Bounds on the charge dispersion of a superconducting island with Josephson energy −15 cos φ + 3 cos 4φ − 0.2 cos 6φ

A superconducting island has H = 4(n − g)² + V in units of its charging energy e²/2C, with V = −15 cos φ + 3 cos 4φ − 0.2 cos 6φ. The phase φ has period 2π, and n = −i d/dφ counts Cooper pairs, with no cut-off. The offset charge is g. V has local minima of −14.4 at φ ≈ ±0.604; a local maximum of −12.2 at φ = 0; a local maximum of 17.8 at φ = π. Bound the charge dispersion, Δ, which is the ground energy at g = ½ minus that at g = 0.

Bounds, including derived ones, are rounded outwards (lower ones down, upper ones up). The relative width of Δ's interval comes from the printed numbers.

Gauging g away makes ψ periodic at g = 0 and antiperiodic at g = ½. Let E₀ be the lowest periodic level, and E₊ and E₋ the lowest even and odd antiperiodic ones, so that Δ = min(E₊, E₋) − E₀. In z = cos φ, V = −6.4z⁶ + 33.6z⁴ − 27.6z² − 15z + 3.2. Each of these states has the sign of a known function G, so μₜ = ∫zᵗ Gψ dφ are moments of a positive measure (Handy and Bessis). Write (H − E)Gh = GR, with primes for d/dz. Then ∫GRψ = 0 for h = zᵗ is their recursion, and their Hankel minors are nonnegative.
For E₀, with G = 1 and μ₀ = 1:
  R = (4z² − 4)h″ + 4zh′ + (−6.4z⁶ + 33.6z⁴ − 27.6z² − 15z + 3.2 − E)h
  −6.4μₜ₊₆ + 33.6μₜ₊₄ − 27.6μₜ₊₂ − 15μₜ₊₁ + [0.8(5t² + 4) − E]μₜ − 4t(t − 1)μₜ₋₂ = 0
  μ₆ = (16 − 5E − 75μ₁ − 138μ₂ + 168μ₄)/32
  μ₇ = (36μ₁ − 5Eμ₁ − 75μ₂ − 138μ₃ + 168μ₅)/32
  μ₈ = (176 − 105E − 1575μ₁ − 2514μ₂ − 20Eμ₂ − 300μ₃ + 2976μ₄)/128
  μ₄μ₆ − μ₅² = (16μ₄ − 5Eμ₄ − 75μ₁μ₄ − 138μ₂μ₄ + 168μ₄² − 32μ₅²)/32 ≥ 0
For E₊, with G = cos(φ/2) and μ₀ = 1:
  R = (4z² − 4)h″ + (8z − 4)h′ + (−6.4z⁶ + 33.6z⁴ − 27.6z² − 15z + 4.2 − E)h
  −6.4μₜ₊₆ + 33.6μₜ₊₄ − 27.6μₜ₊₂ − 15μₜ₊₁ + [0.2(20t² + 20t + 21) − E]μₜ − 4tμₜ₋₁ − 4t(t − 1)μₜ₋₂ = 0
  μ₆ = (21 − 5E − 75μ₁ − 138μ₂ + 168μ₄)/32
  μ₇ = (−20 + 61μ₁ − 5Eμ₁ − 75μ₂ − 138μ₃ + 168μ₅)/32
  μ₈ = (281 − 105E − 1735μ₁ − 2334μ₂ − 20Eμ₂ − 300μ₃ + 2976μ₄)/128
  μ₄μ₆ − μ₅² = (21μ₄ − 5Eμ₄ − 75μ₁μ₄ − 138μ₂μ₄ + 168μ₄² − 32μ₅²)/32 ≥ 0
For E₋, with G = sin(φ/2) and μ₀ = 1:
  R = (4z² − 4)h″ + (8z + 4)h′ + (−6.4z⁶ + 33.6z⁴ − 27.6z² − 15z + 4.2 − E)h
  −6.4μₜ₊₆ + 33.6μₜ₊₄ − 27.6μₜ₊₂ − 15μₜ₊₁ + [0.2(20t² + 20t + 21) − E]μₜ + 4tμₜ₋₁ − 4t(t − 1)μₜ₋₂ = 0
  μ₆ = (21 − 5E − 75μ₁ − 138μ₂ + 168μ₄)/32
  μ₇ = (20 + 61μ₁ − 5Eμ₁ − 75μ₂ − 138μ₃ + 168μ₅)/32
  μ₈ = (281 − 105E − 1415μ₁ − 2334μ₂ − 20Eμ₂ − 300μ₃ + 2976μ₄)/128
  μ₄μ₆ − μ₅² = (21μ₄ − 5Eμ₄ − 75μ₁μ₄ − 138μ₂μ₄ + 168μ₄² − 32μ₅²)/32 ≥ 0

An h with R > 0 contradicts this, and so excludes E. For G = 1 and E = −8.5,
  h = z⁴ − z³ − z² − 2z − 0.3
  h′ = 4z³ − 3z² − 2z − 2
  h″ = 12z² − 6z − 2
  R = −6.4z¹⁰ + 6.4z⁹ + 40z⁸ − 20.8z⁷ − 59.28z⁶ − 54.6z⁵ + 108.22z⁴ + 22.5z³ − 37.42z² − 2.9z + 4.49
R is positive for −1 < z < 1. Here h changes sign at z ≈ −0.160. Kept only where h < 0, so that hR < 0, the test function is a trial state of energy below E, so E₀ < −8.5.
For G = cos(φ/2) and E = −10.2,
  h = −z⁴ + 2z² + z + 1.5
  h′ = −4z³ + 4z + 1
  h″ = −12z² + 4
  R = 6.4z¹⁰ − 46.4z⁸ − 6.4z⁷ + 85.2z⁶ + 48.6z⁵ − 99.2z⁴ − 41.6z³ + 68.4z² − 16.1z + 1.6
R is positive for −1 < z < 1, with minimum 0.25 at z ≈ 0.870. As h > 0 too, the local energy E + R/h exceeds E, and E₊ > −10.2 (Barta).
The table has the best bounds found as more moments are used, each with an exactly checked h. Diagonalization guides the search for E.

moments up to | E₀ | E₊ | E₋ | Δ | seconds
z⁶ | [−14.5, 17.9] | [−13.5, 18.9] | [−13.5, 19.0] | ≤ 33.4 | 0.1
z⁸ | [−12.0, −7.5] | [−12.1, −7.5] | [−3.5, 4.3] | ≤ 4.5 | 0.1
z¹⁰ | [−10.4, −8.8] | [−10.05, −9.46] | [−2.0, 1.7] | ≤ 0.94 | 0.1
z¹² | [−9.82, −9.64] | [−9.79, −9.65] | [−0.72, −0.59] | ≤ 0.17 | 0.2
z¹⁶ | [−9.7299, −9.7275] | [−9.7274, −9.7261] | [−0.6491, −0.6468] | [0.0001, 0.0038] | 0.3
z²⁰ | [−9.728698, −9.728685] | [−9.7267095, −9.7267055] | [−0.648150, −0.648131] | [0.0019755, 0.0019925] | 0.4
z²⁴ | [−9.72869155, −9.72869152] | [−9.72670766, −9.72670765] | [−0.64813999, −0.64813992] | [0.00198386, 0.00198390] | 0.7

The last interval for Δ has a width of 2.0×10⁻⁵ times its midpoint. At g = ½ the ground state is even about φ = 0 in this gauge, and the first excitation energy lies in [9.07856766, 9.07856774].

The same method gives Δ as the capacitance is scaled, with V and the unit of energy kept. The factor 3 was not tried, as diagonalization gives too small a Δ there.

factor | Δ
0.5 | [0.0528606, 0.0528647]
1 | [0.00198386, 0.00198390]
2 | [0.00002180756, 0.00002180801]